A ground-state bootstrap for a spin-½ chain of period two with YYX, X and Z terms

Each cell n ∈ ℤ has two spins ½, with Pauli matrices (Xₙ, Yₙ, Zₙ) and (X′ₙ, Y′ₙ, Z′ₙ), and

H = Σₙ [−Y′ₙYₙ₊₁X′ₙ₊₁ + 0.25 X′ₙ − 0.5 (Z′ₙ + Zₙ)].

Without a trial state, bound ⟨Y′ₙYₙ₊₁X′ₙ₊₁⟩ and the energy per cell, e, in every translation-invariant ground state.

Bounds are rounded outwards (lower ones down, upper ones up). Widths and percentages come from the printed bounds.

A ground state is stationary and no local operator A can lower its energy, so ⟨[H, A]⟩ = 0 and ⟨A†[H, A]⟩ ≥ 0. For example,

[H, Xₙ] = 2i(−0.5Yₙ + Y′ₙ₋₁ZₙX′ₙ),
[H, Zₙ] = 2i(−Y′ₙ₋₁XₙX′ₙ),
[H, X′ₙ] = 2i(−0.5Y′ₙ + Z′ₙYₙ₊₁X′ₙ₊₁),
[H, Z′ₙ] = 2i(−0.25Y′ₙ + Y′ₙ₋₁YₙY′ₙ − X′ₙYₙ₊₁X′ₙ₊₁).

A semidefinite program over locally translation-invariant density matrices on four spins (ordered 1, 1′, 2, …) gives only ⟨Y′ₙYₙ₊₁X′ₙ₊₁⟩ ≥ −1. Each line adds one equation, or the real part of one inequality, rescaled and with its strings translated to the origin. It was picked for its gain and brevity, from up to 12 violated ones tried at that step. Its value at the previous optimum and the program's new bound follow. Any last steps that gained almost nothing are left out.
- A = X′₁ + iY′₁: ⟨X′₁ − 4Z′₁ − 8Y′₁Y₂X′₂⟩ ≤ −4 (was 8.00), and now ⟨Y′ₙYₙ₊₁X′ₙ₊₁⟩ ≥ −0.016.
- A = X₁ + iY₁: ⟨Z₁ + Y′₁Y₂X′₂⟩ ≥ 1 (was −0.02), and now ⟨Y′ₙYₙ₊₁X′ₙ₊₁⟩ ≥ −0.001.
- A = Z₁Y′₁Y₂Y′₂: ⟨4Z₁Z′₂ − 2Z₁X′₁Y₂Y′₂ − 2Z₁Y′₁X₂Y′₂ − 2Z₁Y′₁Y₂X′₂ − Z₁Y′₁Y₂Z′₂ − Z₁Z′₁Y₂Y′₂⟩ = 0 (was 3.80), and now ⟨Y′ₙYₙ₊₁X′ₙ₊₁⟩ ≥ 0.105.
- A = Z₁Y′₁X₂: ⟨2Z₁X′₁X₂ − 2Z₁Y′₁Y₂ + Z₁Z′₁X₂ + 4Z₁Z₂X′₂⟩ = 0 (was −3.05), and now ⟨Y′ₙYₙ₊₁X′ₙ₊₁⟩ ≥ 0.140.

Starting afresh from ⟨Y′ₙYₙ₊₁X′ₙ₊₁⟩ ≤ 1:
- A = X₁ + 2iY₁: ⟨5Z₁ + 2Y′₁Y₂X′₂⟩ ≥ 4 (was 2.00), and now ⟨Y′ₙYₙ₊₁X′ₙ₊₁⟩ ≤ 0.898.

Starting afresh from e ≤ 1.398:
- A = X₁ + iY₁: ⟨Z₁ + Y′₁Y₂X′₂⟩ ≥ 1 (was −1.39), and now e ≤ 0.060.
- A = X′₁ + iY′₁: ⟨X′₁ − 4Z′₁ − 8Y′₁Y₂X′₂⟩ ≤ −4 (was 4.02), and now e ≤ −0.554.
- A = X₁ + 2iY₁: ⟨5Z₁ + 2Y′₁Y₂X′₂⟩ ≥ 4 (was 2.70), and now e ≤ −0.675.

The state may be averaged over complex conjugation and over the Pauli strings that commute with H, which settles many equations. With the remaining ones that fit the window (for single strings A within it), and the inequalities of all A on k adjacent spins, the bounds are as follows. Widths are those of e, relative to the estimate |e| ≈ 1.32928 from the trial state below.

spins | k | equations | ⟨Y′ₙYₙ₊₁X′ₙ₊₁⟩ | e | width / |e| | time
4 | 1 | 30 | 0.176 to 0.894 | −1.397 to −0.719 | 51% | 0.1 s
5 | 2 | 128 | 0.353 to 0.767 | −1.3835 to −1.118 | 20% | 1 s

A matrix-product state of bond dimension 16 has ⟨Y′ₙYₙ₊₁X′ₙ₊₁⟩ = 0.4491 and proves e ≤ −1.32928. On five spins:

conditions | ⟨Y′ₙYₙ₊₁X′ₙ₊₁⟩
equations only | −1 to 1
equations, k = 1 | 0.195 to 0.882
equations, k = 2 | 0.353 to 0.767
e ≤ −1.32928 only | 0.371 to 0.853
equations, k = 2, e ≤ −1.32928 | 0.444 to 0.732

On five spins positivity alone gives e ≥ −1.3931, and commutators raise that to −1.3835, closing about 15% of its gap to −1.32928. Without a trial state, the best bounds are 0.353 ≤ ⟨Y′ₙYₙ₊₁X′ₙ₊₁⟩ ≤ 0.767 and −1.3835 ≤ e ≤ −1.118. They come from the first table's row for five spins. The programs' certificates are not printed.